The 1sσ level of ClC²²⁺ at R = 0.12 bohr

An electron in ℝ³ has H = −½Δ − 17/r_A − 6/r_B in atomic units, with A and B fixed 0.12 apart. In ξ = (r_A+r_B)/0.12 and η = (r_B−r_A)/0.12, 1sσ has axial angular momentum m = 0, no node in ξ and no node in η. We enclose the 1sσ eigenvalue E.

Bounds are rounded outwards (lower ones down, upper ones up). Gaps and percentages come from the printed numbers, unless stated otherwise.

At R = 0 the level is the 1s state of charge 23, at −529/2. At large R, 1sσ becomes A's n = 1 parabolic state with n₁ = 0, n₂ = 0, at −289/2. The multipole series −289/2 − 6/R estimates −194.50, without proof.

With E = −(1250/9)p², 2r_Ar_B(H−E) splits into
X = −∂(ξ²−1)∂ + p²(ξ²−1) − 2.76ξ on ξ > 1 and Y = −∂(1−η²)∂ + p²(1−η²) − 1.32η on |η| < 1.
Let α be X's lowest eigenvalue, and β Y's lowest. Both grow with p, and they cancel at the p of 1sσ. So any p and λ with α ≥ λ ≥ −β prove E ≥ −(1250/9)p², and the reverse inequalities prove the reverse.

For a lower bound take p = 1.19 and λ = −0.55, and put ν = 2.76/2p = 138/119 and x = 2.38(ξ−1). Expand in Laguerre functions, f = e^(−x/2) Σ cₖLₖ(x). X is the diagonal 4.76(k+1/2) − ν(ν−1) − 2.76, plus D†D with D = x d/dx + x/2 − 19/119. D†D is a sum of squares that link neighbouring k. Dropping the squares that reach k ≥ 2 can only lower X + 0.55. It leaves a diagonal tail ≥ 9.50 and this form, exact in the proof and rounded here:
−0.01516c₀² + 4.745c₁² + (0.1597c₀ + c₁)².
Gaussian elimination, here and below on the exact form, gives the pivots 0.0103 (c₀), 3.28 (c₁). Each negative one counts an eigenvalue under λ, and with no negative pivot, α ≥ −0.55.

On series Σ (2l+1)uₗPₗ(η) of Legendre polynomials, Y − 0.55 has the form Σ [(2l+1)(l²+l−1.87)uₗ² + 1.32(l+1)(uₗ−uₗ₊₁)² + 1.4161(l+1)(l+2)(uₗ−uₗ₊₂)²/(2l+3)]. Dropping the squares that reach l ≥ 4 leaves a tail ≥ 18.13 and this symmetric 4×4 band matrix:
l | diagonal | to l+1 | to l+2 | pivot
0 | 0.3941 | −1.32 | −0.9441 | 0.394
1 | 6.049 | −2.64 | −1.699 | 1.63
2 | 28.19 | −3.96 | – | 5.25
3 | 76.57 | – | – | 55.7
With no negative pivot, β ≥ 0.55 and E ≥ −(1250/9)(1.19)² ≥ −196.7.

For an upper bound keep every square, but set the coefficients with k ≥ 2 or l ≥ 4 to zero, which can only raise α and β. At p = 1.18, λ = −0.57 and ν = 69/59, X + 0.57 gives
−0.02822c₀² + 4.692c₁² + (0.1695c₀ + c₁)² + (−0.8305c₁)²,
which is about −0.19 at (c₀, c₁) = (20, −1), so α < −0.57. Y − 0.57 gives Σ [(2l+1)(l²+l−1.89)uₗ² + 1.32(l+1)(uₗ−uₗ₊₁)² + 1.3924(l+1)(l+2)(uₗ−uₗ₊₂)²/(2l+3)], which is about −0.92 at (u₀, u₁, u₂, u₃) = (15, 4, 1, 0). So β < 0.57 and E < −193.3.

Keeping N Laguerre and L Legendre terms, and tuning p, gives these bounds on E. The spreads are the distances between the two bounds on α, and on β, at the true p.
N | L | α spread | β spread | lower | upper | gap/(−E) | time
0 | 0 | – | – | −522 | none | – | 6 ms
2 | 2 | 0.0005 | 1 | −324 | −189 | 69% | 7 ms
2 | 4 | 0.0005 | 0.007 | −195.27 | −194.73 | 0.28% | 5 ms
2 | 6 | 0.0005 | 3×10⁻⁶ | −194.785 | −194.744 | 0.021% | 5 ms
3 | 6 | 3×10⁻⁵ | 3×10⁻⁶ | −194.7558 | −194.7533 | 0.0013% | 7 ms
4 | 6 | 3×10⁻⁶ | 3×10⁻⁶ | −194.75426 | −194.75384 | 0.00022% | 6 ms
5 | 8 | 3×10⁻⁷ | 3×10⁻¹⁰ | −194.753922 | −194.753896 | 1.3×10⁻⁵% | 6 ms
6 | 8 | 5×10⁻⁸ | 3×10⁻¹⁰ | −194.7539066 | −194.7539027 | 2.0×10⁻⁶% | 7 ms
The first row, with no squares, solves 2p + 1.38/p − 1.9044/p² = 4.08. With long cuts but one whole group of squares omitted, the bound is −304 without p²(1−η²) (56% too low), −274 without 1.32(1−η) (41% too low) and −196.4 without D†D (0.85% too low). The estimate −194.50 was 0.13% too high.

Uncertified, the eigenfunctions of X and Y for 1sσ have ⟨ξ⟩ = 1.445, ⟨ξ²⟩ = 2.284, ⟨η⟩ = 0.456 and ⟨η²⟩ = 0.439. So ⟨1/r_A⟩ = (50/3)(1.445 + 0.456)/(2.284 − 0.439) = 17.2, ⟨1/r_B⟩ = (50/3)(1.445 − 0.456)/(2.284 − 0.439) = 8.93. Their unrounded values give ⟨−½Δ⟩ = 151 and, by the virial theorem, dE/dR = 366.

Changing the number of η nodes from 0, cuts that reach a gap of 0.01% before rounding give:
level | ξ, η nodes | p | N | L | E
1sσ | 0, 0 | 1.2 | 3 | 5 | [−194.77, −194.75]
2pσ | 0, 1 | 0.73 | 3 | 5 | [−74.987, −74.981]
3dσ | 0, 2 | 0.46 | 3 | 6 | [−29.995, −29.994]
4fσ | 0, 3 | 0.35 | 4 | 6 | [−16.610, −16.609]
5gσ | 0, 4 | 0.28 | 5 | 7 | [−10.599, −10.598]